Thermal magnetization of the spin-½ XY ferromagnet in a field on the kagome lattice with two types of bond at T = 16

The infinite kagome lattice has sites A, B and C in each cell (x,y). With a bare letter meaning cell 0, the bonds of type 1 are the translates of A–B, A–C and B–C; those of type 2 are the translates of A–B(−1,0), A–C(0,−1) and B–C(1,−1). Each site has Pauli matrices X, Y, Z, and H is the sum of −XᵢXⱼ − YᵢYⱼ over bonds of type 1, −2 XᵢXⱼ − 2 YᵢYⱼ over bonds of type 2 and −Zᵢ over sites. Bound ⟨Z₁⟩, where spin 1 is on A, in any equilibrium state at temperature T = 16 that has all of H's symmetries.

Bounds are rounded outwards (lower ones down, upper ones up), unless marked "about". Gaps come from the printed numbers.

In equilibrium no local operator a can lower the free energy, which gives the energy–entropy balance ⟨a†[H,a]⟩/T ≥ ⟨a†a⟩ ln(⟨a†a⟩/⟨aa†⟩). The right side is convex, and so at least its tangent (1 + t)⟨a†a⟩ − c⟨aa†⟩ whenever c ≥ eᵗ.

Number the nearby sites 2 = B(−1,0), 3 = B, 4 = C, 5 = C(0,−1), 6 = A(−1,0), 7 = C(−1,0). Then [H, X₁] = 2iZ₁Y₃ + 2iZ₁Y₄ + 4iZ₁Y₂ + 4iZ₁Y₅ − 2iY₁ and [H, Z₁] = 2iY₁X₃ − 2iX₁Y₃ + 2iY₁X₄ − 2iX₁Y₄ + 4iY₁X₂ − 4iX₁Y₂ + 4iY₁X₅ − 4iX₁Y₅, and so on. Symmetry, with complex conjugation, reduces the averages needed below to m₁ = ⟨Z₁⟩, m₂ = ⟨X₁X₂⟩, m₃ = ⟨X₁X₃⟩, m₄ = ⟨X₁X₂Z₅⟩, m₅ = ⟨X₂X₃⟩, m₆ = ⟨X₂X₄⟩, m₇ = ⟨X₁Z₂X₃⟩, m₈ = ⟨X₁Z₂X₄⟩, m₉ = ⟨Z₁Z₂⟩, m₁₀ = ⟨Z₁X₂X₃⟩ and m₁₁ = ⟨Z₁X₂X₄⟩. Each inequality is scaled to whole numbers.

For a lower bound:
a = X₂ + iY₂ has ⟨a†a⟩ = 2 − 2m₁, ⟨aa†⟩ = 2 + 2m₁ and ⟨a†[H,a]⟩ = −4 + 4m₁ + 16m₂ + 8m₃, and with t = 1/4, c = 9/7 gives −5 + 149m₁ + 28m₂ + 14m₃ ≥ 0.
a = X₂ + iY₂ + X₁Z₂ + iY₁Z₂ has ⟨a†a⟩ = 4 − 4m₁ + 4m₂, ⟨aa†⟩ = 4 + 4m₁ − 4m₂ and ⟨a†[H,a]⟩ = 8 − 8m₁ + 56m₂ + 32m₃ − 16m₄ + 8m₅ + 8m₆ − 8m₇ − 8m₈, and with t = 1, c = 11/4 gives 7 + 37m₁ − 31m₂ + 4m₃ − 2m₄ + m₅ + m₆ − m₇ − m₈ ≥ 0.
Added with weights 6, 5, these make 5 + 1079m₁ + 13m₂ + 104m₃ − 10m₄ + 5m₅ + 5m₆ − 5m₇ − 5m₈ ≥ 0. As no m exceeds 1 in size, m₁ ≥ −152/1079, about −0.141.

For an upper bound:
a = X₂ − iY₂ + X₁ − iY₁ has ⟨a†a⟩ = 4 + 4m₁ + 4m₂, ⟨aa†⟩ = 4 − 4m₁ + 4m₂ and ⟨a†[H,a]⟩ = 8 − 8m₁ + 40m₂ + 16m₃ − 16m₄ − 16m₉ − 8m₁₀ − 8m₁₁, and with t = 1/4, c = 9/7 gives 9 − 149m₁ + 37m₂ + 14m₃ − 14m₄ − 14m₉ − 7m₁₀ − 7m₁₁ ≥ 0.
a = X₂ − iY₂ − X₁ + iY₁ has ⟨a†a⟩ = 4 + 4m₁ − 4m₂, ⟨aa†⟩ = 4 − 4m₁ − 4m₂ and ⟨a†[H,a]⟩ = 8 + 24m₁ + 24m₂ + 16m₃ + 16m₄ + 16m₉ + 8m₁₀ + 8m₁₁, and with t = 1/2, c = 5/3 gives 7 − 67m₁ + 5m₂ + 6m₃ + 6m₄ + 6m₉ + 3m₁₀ + 3m₁₁ ≥ 0.
a = X₂ − iY₂ − X₁Z₂ + iY₁Z₂ has ⟨a†a⟩ = 4 + 4m₁ + 4m₂, ⟨aa†⟩ = 4 − 4m₁ − 4m₂ and ⟨a†[H,a]⟩ = 24 + 24m₁ + 72m₂ + 32m₃ + 16m₄ + 8m₅ + 8m₆ + 8m₇ + 8m₈, and with t = 1, c = 11/4 gives 9 − 35m₁ − 29m₂ + 4m₃ + 2m₄ + m₅ + m₆ + m₇ + m₈ ≥ 0.
Added with weights 3, 7, 5, these make 121 − 1091m₁ + m₂ + 104m₃ + 10m₄ + 5m₅ + 5m₆ + 5m₇ + 5m₈ ≥ 0. As no m exceeds 1 in size, m₁ ≤ 256/1091, about 0.235.

Imposing this for every a on k connected sites, at 12 equally spaced t up to ±0.6875, with stationarity and positive density matrices on k + 1 sites, is a semidefinite program. Gaps are relative to the last interval's midpoint, 0.0590.
k | shapes of k sites | unknown averages | m₁ ≥ | m₁ ≤ | gap | time
1 | 1 | 5 | −0.191 | 0.271 | 783% | 0.1 s
2 | 2 | 21 | 0.015 | 0.103 | 149% | 0.3 s
3 | 4 | 151 | 0.034 | 0.084 | 85% | 6 s

At k = 3, the range is [−1.000, 1.000] without the balance inequalities, [0.027, 0.149] with only the negative t, [0.030, 0.084] with only the positive t, and [0.033, 0.085] with four t up to ±0.5625. Leaving out stationarity changes neither end by as much as 0.001. At other temperatures, with the t spaced to suit, it is [0.014, 0.017] at T = 64, [0.025, 0.036] at T = 32, [−0.001, 0.200] at T = 8 and [−0.095, 0.354] at T = 4.